Seven quantum particles joined as a network of 12 bonds: bounds from springs

Seven distinguishable particles of mass 1 move in the three-dimensional continuum at zero total momentum. They are bonded along 12, 14, 16, 17, 23, 25, 26, 34, 35, 36, 45, 56, and H = Σpᵢ²/2mᵢ + Σ_bonds v(r), with ħ = 1. Bound the ground-state energy E for v = −1/√r and v = r.

Bounds are rounded outwards (lower ones down, upper ones up), and the constants in their formulas in the safe direction. Percentages come from the printed numbers.

If the kinetic energy is at least Σap², with each p conjugate to its bond, then E is at least the sum of the lowest levels e(a) of ap² + v. The naive split divides each particle's 1/2m equally among its bonds. Any springs kr²/2 on the bonds give a split that wastes nothing: if their ground state has ⟨r²⟩ = (3/2)D on a bond, then a = kD²/2 and p = Σₗ⟨rₗ·r⟩pₗ/⟨r²⟩ (optimized Hall–Post). In the tables D, a and e are rounded down in turn, and sums count each bond of a row. For k = 1 the normal modes' z = ω² solve (z − 3)(z − 5)²(z³ − 11z² + 33z − 21) = 0, and are 0.867, 3, 3.86, 5, 5, 6.27, so Σω = ΣD ≈ 11.60.
bonds | naive a | D | a
12, 16 | 1/8 + 1/8 = 1/4 | 0.950078 | 0.451324
14 | 1/8 + 1/6 = 7/24 | 1.015147 | 0.515261
17 | 1/8 + 1/2 = 5/8 | 1.302341 | 0.848046
23, 25, 36, 56 | 1/8 + 1/8 = 1/4 | 0.911343 | 0.415273
26 | 1/8 + 1/8 = 1/4 | 0.894427 | 0.399999
34, 45 | 1/8 + 1/6 = 7/24 | 0.976411 | 0.476689
35 | 1/8 + 1/8 = 1/4 | 0.894427 | 0.399999

For v = −1/√r, scaling gives e(a) ≥ −0.438042/a^(1/3). The best springs obey k ∝ 1/D^(5/4), solved by iteration (0.06 s) and rounded.
bond | naive e | e at k = 1 | tuned k | D | a | e
12 (×2) | −0.6954 | −0.57107 | 0.86 | 1.0293 | 0.4555 | −0.56932
14 | −0.6606 | −0.54640 | 0.75 | 1.1482 | 0.4943 | −0.55402
17 | −0.5124 | −0.46279 | 0.34 | 2.1562 | 0.7903 | −0.47379
23 (×4) | −0.6954 | −0.58714 | 0.97 | 0.9332 | 0.4223 | −0.58387
26 | −0.6954 | −0.59452 | 1 | 0.9128 | 0.4166 | −0.58652
34 (×2) | −0.6606 | −0.56076 | 0.83 | 1.0571 | 0.4637 | −0.56594
35 | −0.6954 | −0.59452 | 1 | 0.9157 | 0.4192 | −0.58530
Summing over bonds gives E ≥ −8.0574 (naive), −6.81045 (k = 1) and −6.80563 (tuned k). Parabolas α + 0.0555 kr²/2 that touch v lie above it, so envelope theory gives Σα + (3/2)Σω ≤ −9.3363 + 15.8539 × √0.0555, and E ≤ −5.6013. A Gaussian with variances sD has ⟨H⟩ ≤ 3.9635/s − 10.203/s^(1/4), so E ≤ −6.6067 at s = 1.8. Write it as exp(−ρ²/4s). Any function of this hyperradius ρ sees at most −0.88078∇² − 20.643/√ρ in 18 dimensions, the operator that reproduces those terms, so E ≤ −6.6425.
Thus −6.80563 ≤ E ≤ −6.6425. Relative to the best upper bound, the three splits fall short by 21%, 2.5% and 2.5%, and the envelope misses by 16%. Tuning the springs closes 3% of the gap left at k = 1.

For v = r, scaling gives e(a) ≥ 2.3381 a^(1/3). The best springs obey k ∝ 1/√D, solved by iteration (0.06 s) and rounded.
bond | naive e | e at k = 1 | tuned k | D | a | e
12 (×2) | 1.472 | 1.79346 | 0.96 | 0.970371 | 0.451977 | 1.79432
14 | 1.550 | 1.87444 | 0.93 | 1.048090 | 0.510799 | 1.86901
17 | 1.999 | 2.21310 | 0.79 | 1.454912 | 0.836123 | 2.20268
23 (×4) | 1.472 | 1.74437 | 0.99 | 0.917888 | 0.417046 | 1.74685
26 | 1.472 | 1.72272 | 1 | 0.899842 | 0.404857 | 1.72967
34 (×2) | 1.550 | 1.82645 | 0.95 | 0.997686 | 0.472804 | 1.82147
35 | 1.472 | 1.72272 | 1 | 0.900754 | 0.405678 | 1.73083
Summing over bonds gives E ≥ 18.425 (naive), 21.75028 (k = 1) and 21.75117 (tuned k). Parabolas α + 0.818 kr²/2 that touch v lie above it, so envelope theory gives Σα + (3/2)Σω ≤ 7.684 + 16.978 × √0.818, and E ≤ 23.040. A Gaussian with variances sD has ⟨H⟩ ≤ 4.2444/s + 19.034 √s, so E ≤ 21.814 at s = 0.584. Functions of its hyperradius see at most −0.94320∇² + 4.5491 ρ in 18 dimensions, so E ≤ 21.801.
Thus 21.75117 ≤ E ≤ 21.801. Relative to the best upper bound, the three splits fall short by 15%, 0.23% and 0.23%, and the envelope misses by 5.7%. Tuning the springs closes 2% of the gap left at k = 1.